Exactly solvable pieces for the SU(3) Heisenberg model on the rhombus-decorated CdSO₄ net, J = (1, 1)

SU(3) spins, each with three colours, sit on the infinite CdSO₄ net with every bond replaced by two paths of two bonds. Its 3D cell has ten sites (A1, A2, B1 to B4, C1 to C4), and B1(−1,0,0) is B1 shifted by (−1,0,0) cells. Each cell's 16 bonds form two symmetry classes:
class 1, J₁ = 1: A1–B1, A1–B1(−1,0,0), A1–B4, A1–B4(1,0,0), A2–B2, A2–B2(0,−1,0), A2–B3, A2–B3(0,−1,0) (making one-dimensional strands)
class 2, J₂ = 1: A1–C1, A1–C2, A1–C3, A1–C4(0,0,1), A2–C1, A2–C2, A2–C3(0,0,−1), A2–C4 (making one-dimensional strands)
H = Σ J Pᵢⱼ counts each bond once, and Pᵢⱼ swaps two sites' colours. Bound the ground-state energy per site, e.

Let pₖ be the mean of ⟨P⟩ over class k. The classes have 4/5 and 4/5 bonds per site, so e = (4/5)p₁ + (4/5)p₂. An operator inequality on a small piece, averaged over its symmetry copies, constrains p₁ and p₂ in any state. Minimizing e under such constraints gives a lower bound. A piece's sites are numbered as listed. The sum C of all swaps within a set equals Σ (column − row) over the boxes of its Young diagram, which has at most three rows, and subsets' diagrams combine by the Littlewood–Richardson rule. Diagrams are given by row lengths, in the order of the C terms.

Single bonds allow −1 ≤ p₁, p₂ ≤ 1, so e ≥ −8/5, with the optimum p = (−1, −1).

Stars.
(a) On the eight-arm star {A1, B1, B4, C1, C2, C3, B1(−1,0,0), B4(1,0,0), C4(0,0,1)}, P₁₂+P₁₃+P₁₄+P₁₅+P₁₆+P₁₇+P₁₈+P₁₉ = C(1…9) − C(2…9) has minimum −2, at [4,4,1] [4,4] (C = 6, 8), [5,3,1] [5,3] (C = 8, 10), [6,2,1] [6,2] (C = 12, 14) and others, and next −1. Its bonds 1–2, 1–3, 1–7, 1–8 (class 1) and 1–4, 1–5, 1–6, 1–9 (class 2) give 4p₁ + 4p₂ ≥ −2, which the last optimum's −8 violates.
By (a), e = (1/5)(4p₁ + 4p₂) ≥ −2/5, now at p = (0, −1/2).

Complete multipartite pieces.
(b) On the square {A1, A2, C1, C2} (opposite corners first), P₁₃+P₁₄+P₂₃+P₂₄ = C(1…4) − C(3,4) − C(1,2) has minimum −2, at [2,1,1] [2] [1,1] (C = −2, 1, −1) and [2,2] [2] [2] (C = 0, 1, 1), up to swapping like groups of sites, and next 0, for example at [2,1,1] [1,1] [1,1] (C = −2, −1, −1). Its four bonds of class 2 give 4p₂ ≥ −2, which the last optimum's −2 just meets.
They gain nothing, as p = (0, −1/2) still satisfies both inequalities kept for these pieces. The other is 4p₁ ≥ −2, from equal weights on the square {A1, A1(1,0,0), B1, B4(1,0,0)} (opposite corners first).

Trial states give upper bounds.
A group of n sites, antisymmetrized in n colours, has P = −1 inside. Between groups of n and m sites with s colours in common, ⟨P⟩ = s/(nm).
Colour {A1, C3} with 1,2, {A2, B3(0,−1,0)} with 1,2, {B1} with 3, {B2} with 3, {B4} with 3, {C1} with 3, {C2} with 3 and {C4} with 3, and repeat in every cell. Then p₁ = (−1 + 6 × 0 + 1/2)/8 = −1/16 and p₂ = (−1 + 6 × 0 + 1/2)/8 = −1/16, so e ≤ −1/10 = −0.1.
Random colours have e = 8/15, and the trial state gains 19/30 on that.

Each row keeps the pieces above it, except in the last column. Gaps run from the exact fractions above to the −1/10 of the trial state, relative to that gain.
pieces added | inequalities kept for these pieces (the strongest for each left side) | e ≥ | gap | e ≥ from these and single bonds
single bonds | 4 | −1.6000 | 237% | −1.6000
stars | 7 | −0.4000 | 47% | −0.4000
complete multipartite pieces | 2 | −0.4000 | 47% | −0.8000
The last column also rests on:
  for complete multipartite pieces, e = (1/5)(4p₂) + (1/5)(4p₁) ≥ −2/5 − 2/5 = −4/5
Of the inequalities kept in all rows together, six aren't printed above, as no bound in the table needs them.

So −0.4000 ≤ e ≤ −0.1000. With e ≤ −1/10, single bonds and the lettered inequalities force p₁ ≤ 0.375; −0.500 ≤ p₂ ≤ 0.875.

With unweighted pieces alone, the bound depends on the number of colours as follows:
colours | inequalities that decide | e ≥
2 | 4p₁ + 4p₂ ≥ −1 (eight-arm star) | −1/5
3 | 4p₁ + 4p₂ ≥ −2 (eight-arm star) | −2/5
4 | 4p₁ + 4p₂ ≥ −3 (eight-arm star) | −3/5
5 | 4p₁ + 4p₂ ≥ −4 (eight-arm star) | −4/5
6 | 4p₁ + 4p₂ ≥ −5 (eight-arm star) | −1
8 | 4p₁ + 4p₂ ≥ −7 (eight-arm star) | −7/5